Thermal magnetization of the spin-½ anisotropic XY antiferromagnet in a field on the two-sided comb at T = 10

The infinite two-sided comb has sites A, B and C in each cell (x). The bonds are A–A(1), A–B, A–C and their translates, where a bare letter means cell 0. Each site has Pauli matrices X, Y, Z, and H is the sum of 2 XᵢXⱼ + YᵢYⱼ over bonds and −3 Zᵢ over sites. Bound ⟨Z₁⟩, where spin 1 is on A, in any equilibrium state at temperature T = 10 that has all of H's symmetries.

Bounds are rounded outwards (lower ones down, upper ones up), unless marked "about". Gaps come from the printed numbers.

In equilibrium no local operator a can lower the free energy, which gives the energy–entropy balance ⟨a†[H,a]⟩/T ≥ ⟨a†a⟩ ln(⟨a†a⟩/⟨aa†⟩). The right side is convex, and so at least its tangent (1 + t)⟨a†a⟩ − c⟨aa†⟩ whenever c ≥ eᵗ.

Number the nearby sites 2 = A(1), 3 = A(−1), 4 = B, 5 = C, 6 = A(2), 7 = B(1), 8 = C(1). Then [H, X₁] = −2iZ₁Y₂ − 2iZ₁Y₃ − 2iZ₁Y₄ − 2iZ₁Y₅ − 6iY₁ and [H, Z₁] = −4iY₁X₂ − 4iY₁X₃ + 2iX₁Y₂ + 2iX₁Y₃ − 4iY₁X₄ + 2iX₁Y₄ − 4iY₁X₅ + 2iX₁Y₅, and so on. Symmetry, with complex conjugation, reduces the averages needed below to m₁ = ⟨Z₁⟩, m₂ = ⟨X₁X₂⟩, m₃ = ⟨Y₁Y₂⟩, m₄ = ⟨Y₁Y₄⟩, m₅ = ⟨X₁X₄⟩, m₆ = ⟨Z₁Z₂⟩, m₇ = ⟨Z₁Y₂Y₃⟩, m₈ = ⟨Z₁Y₂Y₄⟩, m₉ = ⟨Z₁X₂X₃⟩ and m₁₀ = ⟨Z₁X₂X₄⟩. Each inequality is scaled to whole numbers.

For a lower bound:
a = X₂ + iY₂ has ⟨a†a⟩ = 2 − 2m₁, ⟨aa†⟩ = 2 + 2m₁ and ⟨a†[H,a]⟩ = −12 + 12m₁ − 8m₂ − 4m₃ − 4m₄ − 8m₅, and with t = 1/4, c = 9/7 gives −79 + 439m₁ − 56m₂ − 28m₃ − 28m₄ − 56m₅ ≥ 0.
As no m exceeds 1 in size, m₁ ≥ −89/439, about −0.203.

For an upper bound:
a = X₂ − iY₂ − X₁ + iY₁ has ⟨a†a⟩ = 4 + 4m₁ − 2m₂ − 2m₃, ⟨aa†⟩ = 4 − 4m₁ − 2m₂ − 2m₃ and ⟨a†[H,a]⟩ = 24 + 12m₁ − 28m₂ − 20m₃ − 8m₄ − 16m₅ − 12m₆ − 4m₇ − 8m₈ − 8m₉ − 16m₁₀, and with t = 1, c = 11/4 gives 54 − 178m₁ − 43m₂ − 35m₃ − 8m₄ − 16m₅ − 12m₆ − 4m₇ − 8m₈ − 8m₉ − 16m₁₀ ≥ 0.
a = X₂ − iY₂ + X₁ − iY₁ has ⟨a†a⟩ = 4 + 4m₁ + 2m₂ + 2m₃, ⟨aa†⟩ = 4 − 4m₁ + 2m₂ + 2m₃ and ⟨a†[H,a]⟩ = 24 + 36m₁ − 4m₂ + 4m₃ − 8m₄ − 16m₅ + 12m₆ + 4m₇ + 8m₈ + 8m₉ + 16m₁₀, and with t = 3/2, c = 9/2 gives 26 − 61m₁ + 9m₂ + 11m₃ − 2m₄ − 4m₅ + 3m₆ + m₇ + 2m₈ + 2m₉ + 4m₁₀ ≥ 0.
Added with weights 1, 4, these make 158 − 422m₁ − 7m₂ + 9m₃ − 16m₄ − 32m₅ ≥ 0. As no m exceeds 1 in size, m₁ ≤ 111/211, about 0.526.

Imposing this for every a on k connected sites, at 12 equally spaced t up to ±1.1, with stationarity and positive density matrices on k + 1 sites, is a semidefinite program. Gaps are relative to a 14-site cluster's uncertified 0.27.
k | shapes of k sites | unknown averages | m₁ ≥ | m₁ ≤ | gap | time
1 | 2 | 8 | −0.151 | 0.488 | 237% | 0.2 s
2 | 2 | 34 | 0.181 | 0.349 | 62% | 0.4 s
3 | 3 | 187 | 0.219 | 0.317 | 36% | 6 s

At k = 3, the range is [−0.989, 0.989] without the balance inequalities, [0.217, 0.472] with only the negative t, [0.185, 0.318] with only the positive t, and [0.211, 0.321] with four t up to ±0.9. Leaving out stationarity gives [0.207, 0.330]. At other temperatures, with the t spaced to suit, it is [0.070, 0.079] at T = 40, [0.131, 0.160] at T = 20, [0.280, 0.540] at T = 5 and [0.245, 0.717] at T = 5/2.